A two-dimensional acceptor with heavy–light hole mixing

In effective atomic units H = ½p² + 0.1[(p_x² − p_y²)σ_x + 2p_xp_yσ_y] − 2σ_z − 1/r, with Pauli matrices σ for the two hole subbands. Enclose E, the lowest level with F_z = L_z + σ_z = 0, in the 2D continuum.

Bounds are rounded outwards (lower ones down, upper ones up), and each ε up to which W ≥ 0 is proved is rounded down. Gaps and percentages come from the printed numbers.

The bands' inverse masses are 0.8 and 1.2. At p = 0 the states σ_z = 1, −1 have energies −2 and 2, so the lowest edge is E₀ = −2. The kinetic energy is ½p·Gp for a 4×4 matrix G, whose symmetric choice has eigenvalues 0.6, 1 (×2) and 1.4. The momenta commute, so 0.2iε_abσ_z can be added to G_ab for free, which makes them 0.8 (×3) and 1.6.

The kinetic energy is at least 0.4p², and the sector's lowest Coulomb level has n = 3/2, so E ≥ −1/(2·0.8·1.5²) − 2 ≥ −2.2778. From above, the trial function r e^(−λr) with n, m, spin = 3/2, −1, ↑ has ⟨H⟩ = 0.5λ² − (2/3)λ − 2, and λ = 0.67 gives E ≤ −2.2222.

To prove E ≥ ε, show that H − ε has no negative eigenvalue. For a share t of the kinetic energy, write H − ε = [t(p² + λ²)/2 − 1/r] + W. The bracket is diagonal in the Sturmians, which are Coulomb functions with the common exponent λ and ⟨1/r⟩ = 1. Its entries are tλn − 1, with n = radial nodes + |m| + ½, so only the first few are negative. W is a sum of squares ‖Xψ‖². Projecting each Xψ on a few Sturmians can only lower it, and leaves a finite matrix (Bazley–Fox).

Take t = 0.79, λ = 0.85 and ε = −2.2854, so that W = ½p·(G − 0.79)p + diag(0.0000125, 4.0000125). Drop the last term, which is positive. Let c₁ to c₈ be ψ's coefficients on (n, m, spin) = (3/2, 1, ↓), (3/2, −1, ↑), (5/2, 1, ↓), (5/2, −1, ↑), (7/2, 1, ↓), (7/2, −1, ↑), (9/2, 1, ↓), (9/2, −1, ↑). The bracket is nonnegative on all others, and on these it gives
  0.00725c₁² + 0.00725c₂² + 0.67875c₃² + 0.67875c₄² + 1.35025c₅² + 1.35025c₆² + 2.02175c₇² + 2.02175c₈².
Projected on n ≤ 7/2, the term in p·(G − t)p adds
  0.1337(c₁ + 0.9539c₂ + 0.5737c₃ + 0.5507c₄ − 0.009087c₅ − 0.005027c₇)²
  + 0.01204(c₂ + 0.03888c₃ + 0.5366c₄ + 0.09622c₅ − 0.1009c₆ + 0.05324c₇ − 0.05581c₈)²
  + 0.1773(c₃ + 0.9587c₄ + 0.6956c₅ + 0.6781c₆ − 0.008905c₇ + 1.473e-4 c₈)²
  + 0.01435(c₄ + 0.1385c₅ + (39√2/98)c₆ + 0.1073c₇ − (√30/49)c₈)²
  + 0.2192(c₅ + 0.9709c₆ + (√15/5)c₇ + 0.7521c₈)²
  + 0.01256(c₆ + (√15/5)c₈)²
  + 0.08713(c₇ + (40/41)c₈)²
  + 0.004198(c₈)².
The sum has the diagonal 0.141, 0.141, 0.900, 0.900, 1.66, 1.66, 2.24, 2.24. Eliminating c₈ down to c₁ gives the pivots 2.24, 2.22, 1.63, 1.59, 0.885, 0.841, 0.130, 0.025. With no negative pivots, E ≥ −2.2854.

Now every square is projected on n ≤ N + 1. The upper bound is Rayleigh–Ritz's on n ≤ N, with its own λ, and both are checked in interval arithmetic.
N | functions | λ | t | lower | upper | gap/binding | seconds, given λ
3/2 | 2 | 0.75 | 0.797 | −2.22442 | −2.22252 | 0.0085 | 0.1
5/2 | 4 | 0.75 | 0.795 | −2.22374 | −2.22324 | 0.0022 | 0.1
7/2 | 6 | 0.75 | 0.794 | −2.223558 | −2.223421 | 6.1e-4 | 0.1
11/2 | 10 | 0.75 | 0.794 | −2.223491 | −2.2234759 | 6.8e-5 | 0.1
15/2 | 14 | 0.75 | 0.794 | −2.2234821 | −2.22347953 | 1.1e-5 | 0.1
21/2 | 20 | 0.75 | 0.794 | −2.22348023 | −2.223479628 | 2.7e-6 | 0.1
29/2 | 28 | 0.6 | 0.799 | −2.223479724 | −2.223479629 | 4.3e-7 | 0.1
The binding energy obeys 0.223479629 ≤ E₀ − E ≤ 0.223479724, and relative gaps use its lower end. The earlier lower bounds fall short of the best upper one by 24% (heaviest mass) and 28% (the worked projection).

At N = 15/2 and λ = 0.75, a small t leaves more Sturmians with tλn < 1, and a large t makes W ≥ 0 fail sooner:
t | 1/(tλ) | W ≥ 0 is proved up to ε = | lower
0.08 | 16.7 | −2.0225 | none found
0.2 | 6.67 | −2.0563 | −2.22379
0.4 | 3.33 | −2.1125 | −2.22364
0.79 | 1.69 | −2.2222 | −2.2234833
0.794 | 1.68 | −2.2234 | −2.2234821

The best Ritz function's moments (uncertified), with the first trial's in brackets, are ⟨1/r⟩ ≈ 0.449 (0.447), ⟨r⟩ ≈ 2.98 (2.99), ⟨p²⟩ ≈ 0.454 (0.449) and ⟨σ_z⟩ ≈ 0.999 (1.00).

Other levels, bounded the same way:
sector | level | lower | upper | level − E ≥ | ≤
F_z = 1 | 1 | −4.04422 | −4.04406 | −1.82075 | −1.82058
F_z = 2 | 1 | −2.22334 | −2.22331 | 0.00013 | 0.00017
F_z = −1 | 1 | −2.08022 | −2.08021 | 0.14325 | 0.14327

The sector's lowest level of H + gσ_z is concave in g, and its slope is the mean ⟨σ_z⟩. So the chords between lower bounds at ±g and E ≤ −2.223479629 enclose that mean.
g | lower at g | lower at −g | mean ≥ | ≤
0.6 | −1.623959742 | −2.823211365 | 0.99919 | 0.99956
0.06 | −2.163515162 | −2.283446896 | 0.999407 | 0.999455
0.006 | −2.217483178 | −2.229476364 | 0.999408 | 0.999456